Proving the ground-state spin of a seven-site cluster with 15 bonds as the repulsion varies

The seven sites have one orbital each, and the 15 bonds are 1–2–…–7, 1–3, 1–6, 1–7, 2–4, 2–7, 3–6, 3–7, 4–7 and 5–7. The Hamiltonian is H = −t Σ hᵢⱼ + U Σ nᵢ↑nᵢ↓, where hᵢⱼ = Σσ (c†ᵢσ cⱼσ + h.c.) hops along a bond. Here t = 1, so energies are in units of t.

E(S) is the finite model's lowest energy with four electrons and total spin S. Which spin is lowest at each point of 0.25 ≤ U ≤ 1.5?

Lower bounds are rounded down, intervals where the spin is proved are rounded inwards, and those that contain a crossing outwards. Percentages come from the printed intervals.

The one-electron levels are −4.432, −0.800, −0.618, 0.776, 1.456, 1.618 and 2, so four free electrons close a shell below a gap of 0.182. Values on a grid prove nothing in between, but each E is a minimum of functions linear in U, and so is concave. It therefore lies above the chord through any two lower bounds, between their points, and below the straight line ⟨H(U)⟩ of any one trial state, whose slope is that state's number of doubly occupied sites. The lower bounds below come from verified Cholesky factorizations (the numbers of multiplets are 196 for S = 0 and 210 for S = 1; 0.2 s in all), and the lines from the lowest state at each point, rounded upwards.

U | E(0) ≥ | line above E(0) | E(1) ≥ | line above E(1) | other spins ≥
0.25 | −10.2966 | −10.4571 + 0.6423U | −10.1853 | −10.2791 + 0.3756U | −5.0738
0.71 | −10.0186 | −10.4214 + 0.5675U | −10.0186 | −10.2668 + 0.3498U | −5.0738
0.8 | −9.9682 | −10.411 + 0.5537U | −9.9873 | −10.2631 + 0.3449U | −5.0738
1.5 | −9.6154 | −10.302 + 0.4578U | −9.7587 | −10.2218 + 0.3089U | −5.0738

The lines above E(1) from U = 0.8 and 1.5 meet at U ≈ 1.1472, at a height of −9.8674. The nearest rival chord, under E(0), is at −9.7932 there and clears both ends too, so S = 1 on that whole interval. Between U = 0.25 and 0.71, the chord under E(1) minus the line −10.4571 + 0.6423U above E(0) goes from 0.111225 to −0.017533, which gives S = 0 from 0.25 up to 0.647. The points were chosen one at a time, each near the middle of a long stretch that was still open. Using every interval's chords and the lines from its two ends, they decide this much:

point added | proved | share of the range left open
0.25 and 1.5 | S = 0 on (0.25, 0.61); S = 1 on (0.9, 1.5) | 23%
0.8 | S = 0 on (0.25, 0.7); S = 1 on (0.725, 1.5) | 2.0%
0.71 | S = 0 on (0.25, 0.7093); S = 1 on (0.7108, 1.5) | 0.12%

The singlet and the triplet cross somewhere in 0.7093 ≤ U ≤ 0.7108. At U = 0.71 their lines' slopes are 0.5675 and 0.3498, so raising U favours the triplet.